H in a magnetic field of 5 and in a tube of radius 1.5, odd in z: a lower bound from the local energy, built term by term

An electron moves at distance r from a charge 1 fixed at the origin, and at distance ρ from the z axis. A magnetic field of strength 5 is parallel to z. In the symmetric gauge, and with spin left out, it adds 5²/8 times the squared distance from the axis. A hard wall confines it to ρ ≤ 1.5. E is the lowest level with angular momentum 0 about the z axis that is odd in z. In atomic units
  H = −∇²/2 + V, with V = 25ρ²/8 − 1/r.
A large variational calculation gives E ≈ 2.23004 (computed). The task is to prove a lower bound without a basis set.

The configurations are 0 ≤ ρ ≤ r with ρ ≤ 1.5. The lowest state is unique and has no nodes beyond those that its symmetry forces, so it is χ times a function of r and ρ, where χ = z. As ∇²χ = 0, ∇²(χf) = χΔf, where Δf = ∇²f + 2∇χ·∇f/χ. Then
  |∇r|² = 1, |∇ρ|² = 1, ∇r·∇ρ = ρ/r, Δr = 4/r, Δρ = 1/ρ.

The local energy of φ = χ exp(−S) is
  W = Hφ/φ = V + ΔS/2 − |∇S|²/2.
For any state ψ of this form, integration by parts gives ⟨ψ|H − W|ψ⟩ = ∫|∇ψ − ψ∇φ/φ|²/2 ≥ 0, so E ≥ inf W (Barta's inequality). Here S must be finite inside the region. It may have cusps, but no kink across a surface, which would add a delta function to W. W is concave in the coefficients of S, so optimizing them is a convex problem with one constraint for each configuration, and only a few constraints are active. Adding a multiple of f to S changes W at the rate Δf/2 − ∇S·∇f. It can raise the best bound by at most its coefficient times the sum of these rates, weighted by the active constraints' Lagrange multipliers. Limits are for ε → 0⁺. Where W diverges, the constraint is that its leading coefficient is not negative, and the rates are those of that coefficient. The rates use the printed coefficients. Multipliers and optimized values are only computed. The multipliers add up to 1, apart from those where W diverges, and negligible ones are left out. “Proved” means that W ≥ the bound, with its denominators cleared, was verified rigorously for all configurations by Bernstein subdivision. Proved bounds are rounded down, and the gaps and their percentages come from the bounds and E as printed.

Start with S = αr + β ln(2.25 − ρ²), for which
  W = (2α − 1)/r − α²/2 + 25ρ²/8 − 2β/(2.25 − ρ²) + 2αβρ²/(r(2.25 − ρ²)) − 2(β² + β)ρ²/(2.25 − ρ²)².
With β = −1 and α = 0.5, E ≥ 0.74 is proved, which leaves a gap of 1.5 to the computed E.
At the optimum, the active constraints are:
  (1) r = 5, ρ = 0 (along the axis): W = −α²/2 + 2α/5 − 8β/9 − 1/5, multiplier 1
  (2) r = 1.5, ρ = 1.5 − ε (at the wall, perpendicular to the axis): ε²W → −β²/2 − β/2, multiplier 1.8
  (3) r = ε, ρ = 0 (at the origin, along the axis): εW → 2α − 1, multiplier 0.05
Constraint (1) lies on ρ = 0, where
  W = (2α − 1)/r − α²/2 − 8β/9.

Each new term comes from a scan of simple ones, with constants sized from the variational wave function. Every candidate in turn is added, with all the coefficients roughly optimized, and one is picked by how much of the gap it closes, with a penalty for a long Δf. The other candidates shown are sampled afterwards, favouring those that gain, but leaving out any that beat it or nearly tie. Pairs of the candidates shown are tried too, though some may be skipped. A pair is kept only if it looks clearly better than those tried that include the term picked and have no tiny coefficient. The search also tries dropping a term that it added earlier, or changing any constant in it. These tries are reported only when they are adopted.

Round 1. About 70 candidates are tried for a term γf, including these:
  f = ln(1 + ρ²), Δf = 4/(1 + ρ²)².
  f = ρ²/(1 + r), Δf = 4/(1 + r) − 8ρ²/(r(1 + r)²) + 2ρ²/(1 + r)³.
  f = ρ⁶, Δf = 36ρ⁴.
  f = ρ²/(2 + ρ), Δf = 4/(2 + ρ) − 5ρ/(2 + ρ)² + 2ρ²/(2 + ρ)³.
With all the coefficients optimized again:
  f | rates at (1), (2), (3) | weighted sum | best γ | bound
  ln(1 + ρ²) | 2, 0, 0 | 2 | 0.70 | 1.89
  ρ²/(1 + r) | 0.33, 0, 0 | 0.33 | no gain (meaning under about 1% of what is left to gain)
  ρ⁶ | 0, 0, 0 | 0 | no gain
  ρ²/(2 + ρ) | 1, 0, 0 | 1 | 1.7 | 1.91
Keep ρ²/(2 + ρ), so that S = αr + β ln(2.25 − ρ²) + γρ²/(2 + ρ).
With γ = 1.7, β = −0.85 and α = 0.68, E ≥ 1.9 is proved, which leaves a gap of 0.33.
At the optimum, the active constraints are:
  (1) r = 0.68, ρ = 0.68 (perpendicular to the axis): multiplier 0.5
  (2) r = 1/ε + 0.33, ρ = 0.33 (far away, along the axis): multiplier 0.49
  (3) r = 1.35, ρ = 1.35 (perpendicular to the axis): multiplier 0.01
Constraint (1) lies on r = ρ, where
  W = (2α − 1)/ρ + 25ρ²/8 + 2γ/(2 + ρ) − 5γρ/(2(2 + ρ)²) + γρ²/(2 + ρ)³ − 8β/(9 − 4ρ²) − 32βρ²/(9 − 4ρ²)² − (α + 2γρ/(2 + ρ) − γρ²/(2 + ρ)² − 8βρ/(9 − 4ρ²))²/2.

Round 2. About 70 candidates are tried for a term δf, including these:
  f = ρ³/(1 + r), Δf = 9ρ/(1 + r) − 10ρ³/(r(1 + r)²) + 2ρ³/(1 + r)³.
  f = ρ²/(2 + r²), Δf = 4/(2 + r²) − 18ρ²/(2 + r²)² + 8r²ρ²/(2 + r²)³.
  f = ln(5 + r), Δf = 4/(r(5 + r)) − 1/(5 + r)².
  f = ρ⁴/(r³(2 + r)), Δf = 16ρ²/(r³(2 + r)) − 24ρ⁴/(r⁵(2 + r)) − 6ρ⁴/(r⁴(2 + r)²) + 2ρ⁴/(r³(2 + r)³).
  f = ρ⁴/(r³(5 + r)), Δf = 16ρ²/(r³(5 + r)) − 24ρ⁴/(r⁵(5 + r)) − 6ρ⁴/(r⁴(5 + r)²) + 2ρ⁴/(r³(5 + r)³).
  f = ρ², Δf = 4.
With all the coefficients optimized again:
  f | rates at (1), (2), (3) | weighted sum | best δ | bound
  ρ³/(1 + r) | −0.42, 0, −12 | −0.33 | −0.23 | 1.99
  ρ²/(2 + r²) | −0.75, 0, −3.0 | −0.41 | −0.33 | 2.03
  ln(5 + r) | 0.14, 0, −0.90 | 0.061 | 1.7 | 1.95
  ρ⁴/(r³(2 + r)) | −3.2, 0, −2.4 | −1.6 | −0.15 | 1.98
  ρ⁴/(r³(5 + r)) | −1.4, 0, −1.4 | −0.71 | −0.32 | 1.98
  ρ² | −0.83, 1.5, −17 | 0.15 | 0.29 | 1.92
Keep ρ²/(2 + r²), so that S = αr + β ln(2.25 − ρ²) + γρ²/(2 + ρ) + δρ²/(2 + r²).
With δ = −0.3, γ = 2.1, β = −0.79 and α = 0.71, E ≥ 2.02 is proved, which leaves a gap of 0.21.
At the optimum, the active constraints are:
  (1) r = 1.67, ρ = 0.51 (at 18° to the axis): multiplier 0.95
  (2) r = 1.33, ρ = 1.33 (perpendicular to the axis): multiplier 0.03
  (3) r = 0.67, ρ = 0.67 (perpendicular to the axis): multiplier 0.02

Round 3. Try other constants in the term ρ²/(2 + ρ), written as ρ²/(k + ρ):
  k = 0.3: 1.732
  k = 1: 1.931
  k = 5: 2.117
  k = 10: 2.138
Keep k = 10, so that S = αr + β ln(2.25 − ρ²) + γρ²/(10 + ρ) + δρ²/(2 + r²).
With δ = −0.94, γ = 11.7, β = −0.39 and α = 0.72, E ≥ 2.137 is proved, which leaves a gap of 0.093.
At the optimum, the active constraints are:
  (1) r = 1.54, ρ = 0.47 (at 18° to the axis): multiplier 0.9
  (2) r = 2.5, ρ = 1.16 (at 28° to the axis): multiplier 0.05
  (3) r = 1.25, ρ = 1.25 (perpendicular to the axis): multiplier 0.05

Round 4. About 70 candidates are tried for a term ηf, including these:
  f = ρ⁶.
  f = ln(0.1 + ρ²), Δf = 40/(1 + 10ρ²)².
  f = ln(1 + r), Δf = 4/(r(1 + r)) − 1/(1 + r)².
  f = r², Δf = 10. It makes ε²W → −2η² at r = 1/ε, ρ = 0, so η = 0.
With all the coefficients optimized again:
  f | rates at (1), (2), (3) | weighted sum | best η | bound
  ρ⁶ | 0.71, −10, −33 | −1.5 | −0.038 | 2.167
  ln(0.1 + ρ²) | −1.7, −5.4, −6.3 | −2.1 | −0.0044 | 2.145
  ln(1 + r) | 0.016, −0.45, −1.3 | −0.073 | −0.27 | 2.156
Keep ρ⁶, so that S = αr + β ln(2.25 − ρ²) + γρ²/(10 + ρ) + δρ²/(2 + r²) + ηρ⁶.
With η = −0.04, δ = −0.75, γ = 8.9, β = −0.84 and α = 0.75, E ≥ 2.165 is proved, which leaves a gap of 0.065.
At the optimum, the active constraints are:
  (1) r = 1.47, ρ = 0.31 (at 12° to the axis): multiplier 0.69
  (2) r = 2.01, ρ = 0.92 (at 27° to the axis): multiplier 0.23
  (3) r = 1.12, ρ = 1.12 (perpendicular to the axis): multiplier 0.08

Round 5. About 60 candidates are tried for a term ζf, including these:
  f = ln(1 + r).
  f = ρ³/r², Δf = 9ρ/r² − 14ρ³/r⁴.
  f = ln(5 + r² − ρ²), Δf = 6/(5 + r² − ρ²) − 4r²/(5 + r² − ρ²)² + 4ρ²/(5 + r² − ρ²)².
  f = r²/(20 + r²), Δf = 40(100 + r²)/(20 + r²)³.
  f = ρ⁴/(5 + r)⁴, Δf = 16ρ²/(5 + r)⁴ − 48ρ⁴/(r(5 + r)⁵) + 20ρ⁴/(5 + r)⁶.
  f = ρ⁴/r², Δf = 16ρ²/r² − 18ρ⁴/r⁴.
With all the coefficients optimized again:
  f | rates at (1), (2), (3) | weighted sum | best ζ | bound
  ln(1 + r) | 0.10, −0.32, −0.97 | −0.082 | −0.19 | 2.178
  ρ³/r² | 0.51, −0.55, −5.8 | −0.24 | −0.070 | 2.176
  ln(5 + r² − ρ²) | 0.039, −0.047, 0.6 | 0.064 | 0.43 | 2.192
  r²/(20 + r²) | 0.080, −0.10, −0.15 | 0.020 | 1.2 | 2.189
  ρ⁴/(5 + r)⁴ | 0.00037, −0.00059, −0.0083 | −0.00054 | −55 | 2.189
  ρ⁴/r² | 0.30, −0.35, −9.1 | −0.60 | −0.062 | 2.186
Some of their pairs, including the one that looked best, as ζf + κg:
  f | g | best ζ, κ | bound
  ln(5 + r² − ρ²) | ρ⁴/(5 + r)⁴ | 0.37, −45 | 2.204
  r²/(20 + r²) | ρ⁴/(5 + r)⁴ | 1.1, −52 | 2.211
  r²/(20 + r²) | ρ⁴/r² | 0.87, −0.061 | 2.202
  ln(5 + r² − ρ²) | r²/(20 + r²) | 0.25, 0.58 | 2.194
Keep r²/(20 + r²) and ρ⁴/(5 + r)⁴, so that S = αr + β ln(2.25 − ρ²) + γρ²/(10 + ρ) + δρ²/(2 + r²) + ηρ⁶ + ζr²/(20 + r²) + κρ⁴/(5 + r)⁴.
With κ = −50, ζ = 1.1, η = −0.035, δ = −0.57, γ = 8.04, β = −0.9987 and α = 0.573, E ≥ 2.2095 is proved, which leaves a gap of 0.021.
At the optimum, the active constraints are:
  (1) r = 1.94, ρ = 0.43 (at 13° to the axis): multiplier 0.734
  (2) r = 2.15, ρ = 0.98 (at 27° to the axis): multiplier 0.19
  (3) r = 0.49, ρ = 0.49 (perpendicular to the axis): multiplier 0.07
  (4) r = 1.33, ρ = 1.33 (perpendicular to the axis): multiplier 0.006
  (5) r = 1.5, ρ = 1.5 − ε (at the wall, perpendicular to the axis): ε²W → −β²/2 − β/2, multiplier 0.083

Round 6. About 55 candidates are tried for a term νf, including these:
  f = r²/(2 + r²), Δf = 4(10 + r²)/(2 + r²)³.
  f = ρ²/(0.5 + ρ), Δf = 4/(0.5 + ρ) − 5ρ/(0.5 + ρ)² + 2ρ²/(0.5 + ρ)³.
  f = ρ²/(5 + r²), Δf = 4/(5 + r²) − 18ρ²/(5 + r²)² + 8r²ρ²/(5 + r²)³.
  f = ρ⁴/(5 + r), Δf = 16ρ²/(5 + r) − 12ρ⁴/(r(5 + r)²) + 2ρ⁴/(5 + r)³.
  f = ρ⁴/(1 + r)², Δf = 16ρ²/(1 + r)² − 24ρ⁴/(r(1 + r)³) + 6ρ⁴/(1 + r)⁴.
  f = ln(0.1 + ρ²).
With all the coefficients optimized again:
  f | rates at (1), (2), (3), (4), (5) | weighted sum | best ν | bound
  r²/(2 + r²) | −0.079, −0.27, 1.2, −2.1, 0 | −0.038 | −0.083 | 2.2124
  ρ²/(0.5 + ρ) | 0.33, −2.0, −0.17, −5.8, 0 | −0.18 | −0.025 | 2.2139
  ρ²/(5 + r²) | 0.108, −0.355, 0.0201, −1.95, 0 | 0.0015 | no gain
  ρ⁴/(5 + r) | 0.160, −0.423, 0.193, −7.51, 0 | 0.0055 | no gain
  ρ⁴/(1 + r)² | 0.125, −0.319, 0.191, −7.58, 0 | −0.00097 | no gain
  ln(0.1 + ρ²) | −0.96, −5.0, −2.9, −9.4, 0 | −1.9 | −0.0026 | 2.2143
Keep ln(0.1 + ρ²), so that S = αr + β ln(2.25 − ρ²) + γρ²/(10 + ρ) + δρ²/(2 + r²) + ηρ⁶ + ζr²/(20 + r²) + κρ⁴/(5 + r)⁴ + ν ln(0.1 + ρ²).
With ν = −0.0026, κ = −70, ζ = 1.1, η = −0.031, δ = −0.56, γ = 8.16, β = −0.993 and α = 0.577, E ≥ 2.2137 is proved, which leaves a gap of 0.016.

In all, S = 0.577r − 0.993 ln(2.25 − ρ²) + 8.16ρ²/(10 + ρ) − 0.56ρ²/(2 + r²) − 0.031ρ⁶ + 1.1r²/(20 + r²) − 70ρ⁴/(5 + r)⁴ − 0.0026 ln(0.1 + ρ²)
gives E ≥ 2.2137. The gap is 1.1% of the first one. Optimized, all the terms give 2.2143, and leaving out one that was added earlier would give:
  without ρ²/(10 + ρ): 1.45
  without ρ²/(2 + r²): 2.050
  without ρ⁶: 2.186
  without r²/(20 + r²): 2.195
  without ρ⁴/(5 + r)⁴: 2.191